The best shape of cluster for the two-orbital Kanamori model on the triangular lattice at n = 17/6

Spin-½ electrons move on an infinite two-dimensional lattice. Each site i also has a second orbital, labelled i′. The bond vectors, in the lattice basis, are (1,0), (0,1), (1,1). Each site has six bonds.

  H = Σ_bonds [−t T_ij − t′ T_i′j′] + Σ_sites [U d_i + U₂ d_i′ + ε′ n_i′ + U′ n_i n_i′ − J_H(2 S_i·S_i′ + (1/2) n_i n_i′ − P_ii′)],

with T_ij = Σ_σ (c†_iσ c_jσ + h.c.), n_i = n_i↑ + n_i↓, d_i = n_i↑ n_i↓, S_i the spin at i and P_ij = c†_i↑ c†_i↓ c_j↓ c_j↑ + h.c. Here t = 1, t′ = 1, U = 2, U₂ = 2, ε′ = 1, U′ = 1.6 and J_H = 0.2. There are n = 17/6 electrons per site, and e is the ground-state energy per site.

Which of these clusters of four sites gives the highest lower bound on e? Sites are named by position, so 10 is the site at (1,0).
  (a) 00 01 10 12
  (b) 01 10 11 22
  (c) 00 01 02 11
  (d) 00 01 10 11

Bounds are rounded outwards (lower ones down, upper ones up), and a tiny safety margin can shift even round values. Gaps come from the printed numbers.

Averaging a ground state over the lattice's symmetries keeps its energy and gives equivalent terms equal means. So if a cluster operator h has the same total coefficient, for each type of term, as one cell of H − μ Σ (n_i + n_i′), then e − (17/6)μ = ⟨h⟩, which is at least the lowest level λ of h over all sectors of particle number and Sᶻ. Each bound has its own best μ, and a cluster's means refer to a mixture of the lowest states of h with the right density. A cell has three bonds, so with the sites numbered as listed, equal weights are:
cluster | bonds | shape | weight of a bond | of a site
(a) | 12 13 24 | path | 1 | 1/4
(b) | 13 23 34 | star | 1 | 1/4
(c) | 12 14 23 24 | triangle, one dangling site | 3/4 | 1/4
(d) | 12 13 14 24 34 | two triangles | 3/5 | 1/4

Upper bounds come from trial states. Uncorrelated sites, filled at random so as to minimize just the on-site terms, have energy about 5.3300. A Hartree–Fock state with no appreciable local spins and about equal densities on all sites gives e ≤ 3.4785. Separate strips holding 2/3 of the bonds, in matrix-product states of bond dimension 50, give e ≤ 4.0173. A gap is the distance from a lower bound to 3.4785, relative to the energy 5.3300 − 3.4785 = 1.8515 gained over the uncorrelated sites.

Each bound is at its best μ. N lists the particle numbers in one optimal mixture, with uncertified probabilities.
cluster | equal weights | optimized weights | gap | N | seconds
(a) | −0.5350 | −0.2495 | 201% | 10 (0.02), 11 (0.63), 12 (0.35) | 9
(b) | −0.5307 | 0.0199 | 187% | 11 (0.67), 12 (0.33) | 8
(c) | 1.4084 | 2.2502 | 66% | 11 (0.67), 12 (0.33) | 17
(d) | 2.0733 | 2.4907 | 53% | 11 (0.67), 12 (0.33) | 5

Cluster (d) is best either way. Here a cluster with more bonds always gives the better optimized bound. Reweighting helps (c) most, by 0.8418.

The weights of (a), at μ = 7.5, round to
  h = −1.5 T_12 − 1.5(T_13 + T_24)/2 − 1.28 T_1′2′ − 1.72(T_1′3′ + T_2′4′)/2 + 0.16(P_11′ + P_22′)/2 + 0.04(P_33′ + P_44′)/2 − 0.3(S_1·S_1′ + S_2·S_2′)/2 − 0.1(S_3·S_3′ + S_4·S_4′)/2 + 1.72(d_1 + d_2)/2 + 0.28(d_3 + d_4)/2 + 2.03(d_1′ + d_2′)/2 − 0.03(d_3′ + d_4′)/2 + 1.2(n_1 n_1′ + n_2 n_2′)/2 + 0.3(n_3 n_3′ + n_4 n_4′)/2 − 5.45(n_1′ + n_2′)/2 − 1.05(n_3′ + n_4′)/2 − 6.41(n_1 + n_2)/2 − 1.09(n_3 + n_4)/2.
With 0, 1, 2, … electrons the lowest levels are about 0.00, −4.84, −9.30, −12.98, −16.27, −17.65, −18.90, −20.05, −21.14, −21.35, −21.496, −21.498, −21.502, −20.95, −20.29, −19.26, −18.00. The proved minimum gives e ≥ −21.5017 + 7.5 × 17/6 = −0.2517. A separate certificate, not shown, has less rounded coefficients, and its own minimum over all particle numbers gives −0.2495.

The weights of (c), at μ = 6.76, round to
  h = −2.04(T_12 + T_24)/2 − 0.96 T_14 − 1.96(T_1′2′ + T_2′4′)/2 − 0.75 T_1′4′ − 0.29 T_2′3′ + 0.04(P_11′ + P_44′)/2 + 0.09 P_22′ + 0.07 P_33′ + 0.02(S_1·S_1′ + S_4·S_4′)/2 − 0.36 S_2·S_2′ − 0.06 S_3·S_3′ + 0.61(d_1 + d_4)/2 + 0.92 d_2 + 0.47 d_3 + 0.8(d_1′ + d_4′)/2 + 1.21 d_2′ − 0.01 d_3′ + 0.52(n_1 n_1′ + n_4 n_4′)/2 + 0.97 n_2 n_2′ + 0.01 n_3 n_3′ − 2.8(n_1′ + n_4′)/2 − 3.05 n_2′ + 0.09 n_3′ − 3.17(n_1 + n_4)/2 − 3.1 n_2 − 0.49 n_3.
The levels are about 0.00, −4.29, −8.28, −11.76, −14.96, −15.58, −16.07, −16.44, −16.71, −16.86, −16.901, −16.906, −16.911, −16.888, −16.67, −16.08, −15.04. The proved minimum gives e ≥ −16.9108 + 6.76 × 17/6 ≥ 2.2425. A separate certificate with less rounded coefficients gives 2.2502.

For (d), at μ = 6.84, h is the sum over rows of the coefficient times the average of the operators.
operators | equal share | mean at equal shares (uncertified) | optimized coefficient, rounded
T_ij, total −3:
  T_12, T_13, T_24, T_34 | 4/5 | 0.79 | −2.03
  T_14 | 1/5 | −0.59 | −0.97
T_i′j′, total −3:
  T_1′2′, T_1′3′, T_2′4′, T_3′4′ | 4/5 | 0.95 | −2.14
  T_1′4′ | 1/5 | 0.25 | −0.86
d_i, total 2:
  d_1, d_4 | 1/2 | 0.70 | 1.71
  d_2, d_3 | 1/2 | 0.53 | 0.29
d_i′, total 2:
  d_1′, d_4′ | 1/2 | 0.24 | 1.09
  d_2′, d_3′ | 1/2 | 0.45 | 0.91
n_i n_i′, total 1.5:
  n_1 n_1′, n_4 n_4′ | 1/2 | 1.86 | 0.91
  n_2 n_2′, n_3 n_3′ | 1/2 | 1.99 | 0.59
S_i·S_i′, total −0.4:
  S_1·S_1′, S_4·S_4′ | 1/2 | 0.01 | 0
  S_2·S_2′, S_3·S_3′ | 1/2 | 0.004 | −0.4
P_ii′, total 0.2:
  P_11′, P_44′ | 1/2 | −0.005 | 0.07
  P_22′, P_33′ | 1/2 | −0.005 | 0.13
n_i′, total −5.84:
  n_1′, n_4′ | 1/2 | 1.12 | −3.9
  n_2′, n_3′ | 1/2 | 1.38 | −1.94
n_i, total −6.84:
  n_1, n_4 | 1/2 | 1.69 | −4.85
  n_2, n_3 | 1/2 | 1.48 | −1.99
The levels are about 0.00, −3.77, −7.24, −10.23, −13.06, −13.98, −14.84, −15.57, −16.16, −16.55, −16.84, −16.901, −16.896, −16.84, −16.54, −16.01, −15.36. The proved minimum gives e ≥ −16.9007 + 6.84 × 17/6 = 2.4793. A separate certificate with less rounded coefficients gives 2.4907. Equal weights let ⟨T_12⟩ exceed ⟨T_14⟩ by 1.38, and the optimum brings both to about 0.37.

The gap 0.9878 of (d) splits among the terms of H by the difference of their uncertified means:
term | coefficient per site | mean in the bound | in the best trial state | part of the gap
T_ij | −3 | 0.3657 | 0.2148 | 0.453
T_i′j′ | −3 | 0.7846 | 0.6358 | 0.446
d_i | 2 | 0.6311 | 0.7755 | 0.289
d_i′ | 2 | 0.3076 | 0.2874 | −0.040
n_i n_i′ | 1.5 | 1.9119 | 1.8882 | −0.036
S_i·S_i′ | −0.4 | 0.0126 | 0.0000 | 0.005
P_ii′ | 0.2 | −0.0069 | 0.0000 | 0.001
n_i′ | 1 | 1.2025 | 1.0721 | −0.130

Two shapes can share H, each adding its own λ. Pairing (d) with (c) gains nothing at this precision. No other pair was tried.

Result: 2.4907 ≤ e ≤ 3.4785, a gap of 53%. The lower bound comes from the separate certificate for cluster (d).

With U, U₂, U′ and J_H set to zero, the optimized bounds become (a) −5.2053, (b) −4.9327, (c) −2.5557 and (d) −2.3001, so the lead is unchanged.